Closed-form bounds for a C₂₂H₁₆ hydrocarbon with four hexagons in the Hubbard model

The molecule is C₂₂H₁₆, with the SMILES C=CC(=C)c1cccc2ccc3cc4ccccc4cc3c12. Its 22 carbons, numbered in that order, have one π orbital each, and the 25 bonds are 1–2–3–4, 5–6–…–22, 3–5, 5–22, 9–22, 12–21 and 14–19. The Hamiltonian is H = −t Σ hᵢⱼ + U Σ nᵢ↑nᵢ↓, where hᵢⱼ = Σσ (c†ᵢσ cⱼσ + h.c.) hops along a bond. Here t = 1 and U = 8, so energies are in units of t.

We bracket E₀, the lowest energy of this finite lattice model with 22 π electrons, from the bond graph and its spectrum. Working figures are rounded, while bounds come from interval arithmetic.

Bounds are rounded outwards (lower ones down, upper ones up), and working figures to the nearest. Gaps and percentages come from the printed bounds, and a percentage after “at least” is rounded down.

The graph is bipartite, with the 11 atoms 1, 3, 6, 8, 10, 12, 14, 16, 18, 20 and 22 on one sublattice and 11 on the other, so by Lieb's theorem the ground state has spin 0. Its adjacency matrix A has no zero eigenvalues, and the eigenvalues are ±x, where y = x² solves y¹¹ − 25y¹⁰ + 264y⁹ − … − 49 = 0. So x = 2.5181, 2.2370, 1.9125, 1.6800, 1.4370, 1.3075, 1.1411, 1, 0.8048, 0.4956 and 0.4523. Dropping the repulsion gives E₀ ≥ −2Σx ≥ −29.972.

At half filling the repulsion equals 4Σ(nᵢ − 1)². Shared equally among each atom's bonds, it leaves 25 dimers, whose lowest states are singlets at w/2 − √(w²/4 + 4), with w the mean of 8/degree over the two ends.

degrees | bonds | w | energy ≥
1 and 2 | 1 | 6 | −0.6056
1 and 3 | 1 | 16/3 | −0.6667
2 and 2 | 6 | 4 | −0.8285
2 and 3 | 11 | 10/3 | −0.9368
3 and 3 | 6 | 8/3 | −1.0704

These add up to −22.9705. Give each atom all of its repulsion and half of each hop. Its d neighbours act as one orbital with hopping √d/2, so that star's lowest energy is 2 − √(4 + d). With two of degree 1, 12 of degree 2 and eight of degree 3, E₀ ≥ −2×0.2361 − 12×0.4495 − 8×0.6458 = −11.0326.

Langer and Mattis's bound splits H − 44 by spin, into two copies of Tσ + 2Σsᵢ(nᵢσ − ½), where Tσ is one spin's hopping and sᵢ = 2nᵢ,−σ − 1 = ±1 is conserved. With s the diagonal matrix of those signs, each is at least −½tr√(A² + 4 − 2(As + sA)). Changing sign on one sublattice reverses only the last term, so by concavity it can be dropped:
E₀ ≥ 44 − tr√(A² + 4) ≈ 44 − 2(3.2157 + 3.0007 + 2.7672 + 2.6120 + 2.4627 + 2.3895 + 2.3026 + 2.2361 + 2.1559 + 2.0605 + 2.0505) = −10.5068, and the certified bound is E₀ ≥ −10.507.

For upper bounds, let the two spins fill the negative levels of −A with opposite staggered potentials ±Δ. At Δ = 3.7, with ω = √(x² + Δ²), each eigenvalue ±x contributes −x²/ω to the hopping energy and Δ/ω to the total staggered moment.

x | eigenvalues | ω | x²/ω | Δ/ω
2.5181 | 2 | 4.4756 | 1.4168 | 0.8267
2.2370 | 2 | 4.3237 | 1.1574 | 0.8557
1.9125 | 2 | 4.1651 | 0.8782 | 0.8883
1.6800 | 2 | 4.0635 | 0.6946 | 0.9105
1.4370 | 2 | 3.9693 | 0.5202 | 0.9322
1.3075 | 2 | 3.9242 | 0.4356 | 0.9429
1.1411 | 2 | 3.8720 | 0.3363 | 0.9556
1.0000 | 2 | 3.8328 | 0.2609 | 0.9654
0.8048 | 2 | 3.7865 | 0.1711 | 0.9772
0.4956 | 2 | 3.7330 | 0.0658 | 0.9912
0.4523 | 2 | 3.7275 | 0.0549 | 0.9926

The hopping energy is −11.9836, and the moment per atom is m = 0.93075. Each atom's double occupancy is (1 − mᵢ²)/4, and uneven moments only lower the total, so this spin-density wave's repulsion is at most 44(1 − m²) ≈ 5.8830, and E₀ ≤ −6.100. A self-consistent unrestricted determinant reaches −6.114, with |n↑ − n↓| = 0.97 (1, 4), 0.94 (2, 6, 7, 8, 10, 11, 13, 15, 16, 17, 18, 20) and 0.91 (3, 5, 9, 12, 14, 19, 21, 22) on the atoms in brackets.

A product of singlets puts the six-electron ground state on the hexagons {5, 6, 7, 8, 9, 22} and {12, 13, 14, 19, 20, 21} (at most −2.0481 each) and the two-electron one on 1–2, 3–4, 10–11, 15–16 and 17–18 (4 − √20 = −0.4721 each). The other eight bonds average to zero, so E₀ ≤ −6.456.

With the product of singlets, −10.507 ≤ E₀ ≤ −6.456, a gap of 63% of that state's binding energy from separate atoms. A matrix-product state of bond dimension 200 reaches −7.928, so at least 36% of that gap is on the upper side. The ground state is also a trial state at any other U′, with energy E₀ + (U′ − 8)D, where D = Σ⟨nᵢ↑nᵢ↓⟩. Langer and Mattis's bound is −16.198 at U′ = 4 and −5.185 at U′ = 18.5, so (−5.185 + 7.928)/10.5 ≤ D ≤ (−7.928 + 16.198)/4. The mean double occupancy D/22 therefore lies between 0.011 and 0.094.